Particular solutions in a convex pentagon

The vertices are A(0, 0), B(5, 1), C(5, 4), D(2, 5) and E(0, 4), anticlockwise. Enclose the lowest eigenvalues of the continuum −∇² with hard walls.

Bounds are rounded outwards (lower ones down, upper ones up), and the relative error ε is rounded up.

In polar coordinates about a corner, with θ = 0 on the next side and continuous across the polygon, write [ν] = J_ν(0.989r) sin νθ. If ν is a multiple of 180°/angle, this vanishes on both adjacent sides. The sum u of the terms below solves −∇²u = 0.989²u exactly, and is fitted to be small on the walls. Every fit starts from an accurate finite-element estimate of the level.

corner | angle | terms | r, θ at (2.5, 2.5) | value there
A | 78.69° | −7.64[2.287] + 0.99[4.575] | 3.536, 33.7° | −3.427
B | 101.31° | 1.98[1.777] + 1.42[3.553] − 4.96[5.330] | 2.915, 59.0° | 0.914
C | 108.43° | 2.27[1.660] + 2.78[3.320] − 4.83[4.980] | 2.915, 49.4° | 1.467
D | 135° | 1.68[4/3] − 1.4[8/3] + 5.38[4] + 4.48[16/3] | 2.550, 74.7° | 0.690
E | 116.57° | 3.02[1.544] + 5.29[3.088] + 1.68[4.633] | 2.915, 59.0° | 1.353

side | u at its midpoint, corner by corner | proved bound on its size along the side
AB | −0.738 − 1.763 + 2.513 = 0.012 | 0.027
BC | 0.3881 + 1.7057 − 2.0905 = 0.0033 | 0.0050
CD | 0.2995 + 0.6175 − 0.9138 = 0.0032 | 0.0081
DE | −1.3145 + 1.0041 + 0.3174 = 0.0070 | 0.0088
EA | −1.592 + 0.828 + 0.793 = 0.029 | 0.037

On the disc of radius 1.95 about (2.5, 2.5), the angular mean of u is 0.997 J₀(0.989r), whose square integrates to 0.997²π×1.95²(J₀² + J₁²), with J₀ = 0.265 and J₁ = 0.580 at the rim. So ‖u‖ ≥ 2.19. Then ε = (wall maximum)√area/‖u‖ ≤ 0.037√20/2.19 ≤ 0.076, and Moler–Payne puts a level between 0.989²/(1 ± ε), in [0.90, 1.06]. It is λ₁, since finite elements prove λ₂ ≥ 2.20. Longer sums, with the wavenumber refitted, give:

terms | relative error ε | lower | upper | time
16 | 0.055 | 0.92 | 1.04 | 0.1 s
24 | 0.0027 | 0.9795 | 0.9849 | 0.1 s
32 | 3.9×10⁻⁵ | 0.982190 | 0.982268 | 0.2 s
40 | 4.7×10⁻⁶ | 0.9822242 | 0.9822335 | 0.2 s
48 | 1.6×10⁻⁷ | 0.98222866 | 0.98222898 | 0.2 s

With one corner left out and all 32 terms placed at the others, ε is 0.017 without D (ν = 4/3), 0.0068 without E (ν = 1.544), 0.0039 without C (ν = 1.660), 0.0025 without B (ν = 1.777) and 0.00064 without A (ν = 2.287).

Higher levels are enclosed in the same way, and numbered by finite-element bounds on their neighbours.

level | the one before ≤ | the next ≥ | ε, 48 terms | enclosure
2 | 0.983 | 2.64 | 2.3×10⁻⁷ | 2.2260084 to 2.2260096
3 | 2.23 | 4.04 | 5.1×10⁻⁷ | 2.6749957 to 2.6749985
4 | 2.68 | 4.19 | 4.6×10⁻⁷ | 4.1047644 to 4.1047683